The mixture A₅B₂ in a two-dimensional trap, with Gaussian forces

Five bosons A of mass 3 and two bosons B of mass 4 move in ℝ², each with p²/2m + ½mx² (ħ = ω = 1). A pair at distance r has V = 0.2 exp(−r²) for AA, V = −0.8 exp(−r²) for AB and V = 0 for BB. E is the ground-state energy.

Bounds, including those on the pairs' levels, are rounded outwards (lower ones down, upper ones up). The gap and percentages come from the printed numbers.

The total mass is 15 + 8 = 23. Post's identity makes H − 1 a sum of pair terms ½wp² + ½kr² + V, with k = mm′/23 and w = (m + m′)²/(23mm′). Bazley's projection certifies their levels.
pair | number | k | w | √(wk) | first order | level ≥
AA | 10 | 9/23 | 4/23 | 0.2609 | 0.2609 + 0.1200 | 0.3757
AB | 10 | 12/23 | 49/276 | 0.3043 | 0.3043 − 0.5053 | −0.2488
BB | 1 | 16/23 | 4/23 | 0.3478 | 0.3478 + 0 | 0.3478
So E ≥ 1 + 10 × 0.3757 − 10 × 0.2488 + 0.3478 = 2.6168.

The internal kinetic energy of A₅ and B₂ can be reshared, since any normalized mix of pᵢ − P/N, pⱼ − P′/N′ and two species' relative momentum is conjugate to r, with P and P′ their total momenta. A share s from N bosons of total mass M gives like pairs w = 4s/M, and n unlike pairs √w = Σ√(s(N − 1)²/Mn) + √((M + M′)²/23MM′n). A gives 0.32 (was 15/23) to AA and 0.68 (was 8/23) to AB; B gives 0.82 (was 15/23) to AB and 0.18 (was 8/23) to BB (0.29 s to optimize).
pair | w, rounded down | √(wk) | first order | level ≥
AA | 0.32 × 4/15 ≥ 0.085333 | 0.1827 | 0.1827 + 0.1363 | 0.3129
AB | [√(0.68 × 8/75) + √(0.82 × 1/80) + √(23/1200)]² ≥ 0.25908 | 0.3677 | 0.3677 − 0.4693 | −0.1480
BB | 0.18 × 1/2 ≥ 0.090000 | 0.2502 | 0.2502 + 0 | 0.2502
Now E ≥ 1 + 10 × 0.3129 − 10 × 0.1480 + 0.2502 = 2.8992.

From above take exp(−½Σar²), with a = 0.34 for AA, 0.82 for AB and 0.75 for BB. A pair has ⟨r²⟩ = R and ⟨exp(−r²)⟩ = (1 + R)^(−1), where R is its resistance in a network of conductances a. Modes within A have stiffness 5 × 0.34 + 2 × 0.82 = 3.34 and within B have stiffness 5 × 0.82 + 2 × 0.75 = 5.6. Energies are rounded up.
pair | R | (1/2)a(1/m + 1/m′) | (1/2)kR | ⟨V⟩ | all such pairs
AA | 2/3.34 ≈ 0.5988 | 0.113334 | 0.117157 | 0.125094 | 3.555850
AB | (4/5)/3.34 + (1/2)/5.6 + 1/8.200 ≈ 0.45076 | 0.239167 | 0.117590 | −0.551435 | −1.946780
BB | 2/5.6 ≈ 0.357143 | 0.187500 | 0.124224 | 0 | 0.311724
With the centre of mass, E ≤ 2.9208.

So 2.8992 ≤ E ≤ 2.9208. The gap 0.0216 is 0.32% of the trial state's Σ|⟨V⟩| = 6.77, and resharing closed 93% of Post's. Gaussians of the unrounded widths overshoot the reshared levels by totals of 0.0060 for AA, 0.0154 for AB and under 0.0001 for BB, leaving 0.0002 for the trial state's extra kinetic energy and rounding. Attraction wins, as E is below the free 7. Without the trap this state has internal energy −0.550 or less, so some of the atoms bind by themselves.

Changing only AB gives:
V for AB | A's share to AB | Post | reshared | upper
0.8 exp(−r²) | 0.18 | 12.429 | 12.502 | 12.708
−0.4 exp(−r²) | 0.58 | 5.486 | 5.603 | 5.617
−1.6 exp(−r²) | 0.81 | −3.518 | −2.826 | −2.793